Glauber dynamics of the hard-core gas on the cubic lattice

Every site of the cubic lattice (each site has 6 neighbours) has a particle (●) or none (○). A configuration's weight has a factor 0 per bond with both ends occupied and 1/2 per particle. At rate 1 each site is redrawn given the rest. Bound the generator's least nonzero decay rate Δ, for all large periodic systems whose sides are multiples of 6 cells.

All bounds and ranges are rounded outwards (lower limits down, upper ones up).

Dobrushin's bound. A one-site difference between two coupled copies heals at rate 1. It spreads to a neighbour no faster than its influence, the total variation by which it changes that neighbour's law. So Δ ≥ 1 − Σ influence. Throughout, outside neighbours are treated as independent, even if shared or adjacent, which only adds cases. A site's law, as one neighbour (the partner) changes, with one row for each value of its odds:
other neighbours | odds ●:○ without the partner | P(●) if the partner is ●, ○ | influence
●●●●● | 0:1 | 0, 0 | 0
○○○○○ | 1:2 | 0, 1/3 | 1/3
Here 1 − (6·1/3) is −1, so it fails.

Pairs. Minus the generator is a sum H of projectors hₓ = 1 − (conditional average over site x), which commute unless adjacent, so H² ≥ H + Σ{h,h′} over bonds. Also {h,h′} ≥ −c(h + h′), with c the two sites' maximal correlation given the rest. The largest distinct values:
their odds without each other | joint weights | c²
1:2, 1:2 | [[0,1], [1,2]] | 1²/(1·3·1·3) = 1/9
So the largest c equals the largest influence, and this gains nothing on Dobrushin.

Clusters. A semidefinite program shares the products in H² among the bonds and the connected sets of k sites, so that each set's Σb{h,h′} + Σah is ≥ 0 for every boundary. Then Δ ≥ 1 − Σa, summed over the sets that contain a site.
k | shapes | boundary cases | Δ ≥ (each a constant) | Δ ≥ (each a depends on the neighbours) | unknowns in the latter | seconds
2 | 1 | 2 | fails (≈ −1.0) | fails (≈ −1.0) | 1 | 0.02
3 | 1 | 7 | fails (≈ −0.65) | fails (≈ −0.65) | 5 | 0.04
4 | 3 | 23 | fails (≈ −0.39) | fails (≈ −0.39) | 14 | 0.1
5 | 4 | 76 | fails (≈ −0.22) | fails (≈ −0.22) | 36 | 0.8

Upper bound. Δ ≤ ⟨H²⟩/⟨H⟩ for any test function. Take Σεₓuₓ, with u = 1, 0 on ●, ○ and ε alternating in sign. With dₓ = hₓuₓ, the ratio is 1 + 2Σ_bonds Re(ε*ε′)⟨dd′⟩/Σ_sites |ε|²⟨d²⟩. Each average lies between its extremes over all boundary conditions of a surrounding patch:
patch | ⟨d²⟩ | ⟨dd′⟩ | Δ ≤
12 sites (0.04 s) | 0.028 to 0.223 | 0.0025 to 0.0556 | 0.933
14 sites (0.07 s) | 0.028 to 0.223 | 0.0025 to 0.0556 | 0.933
20 sites (2 s) | 0.028 to 0.213 | 0.0025 to 0.0556 | 0.930
Per cell, the last is 1 + (−6·0.0025)/(0.213). So Δ ≤ 0.930, and none of these lower bounds is positive.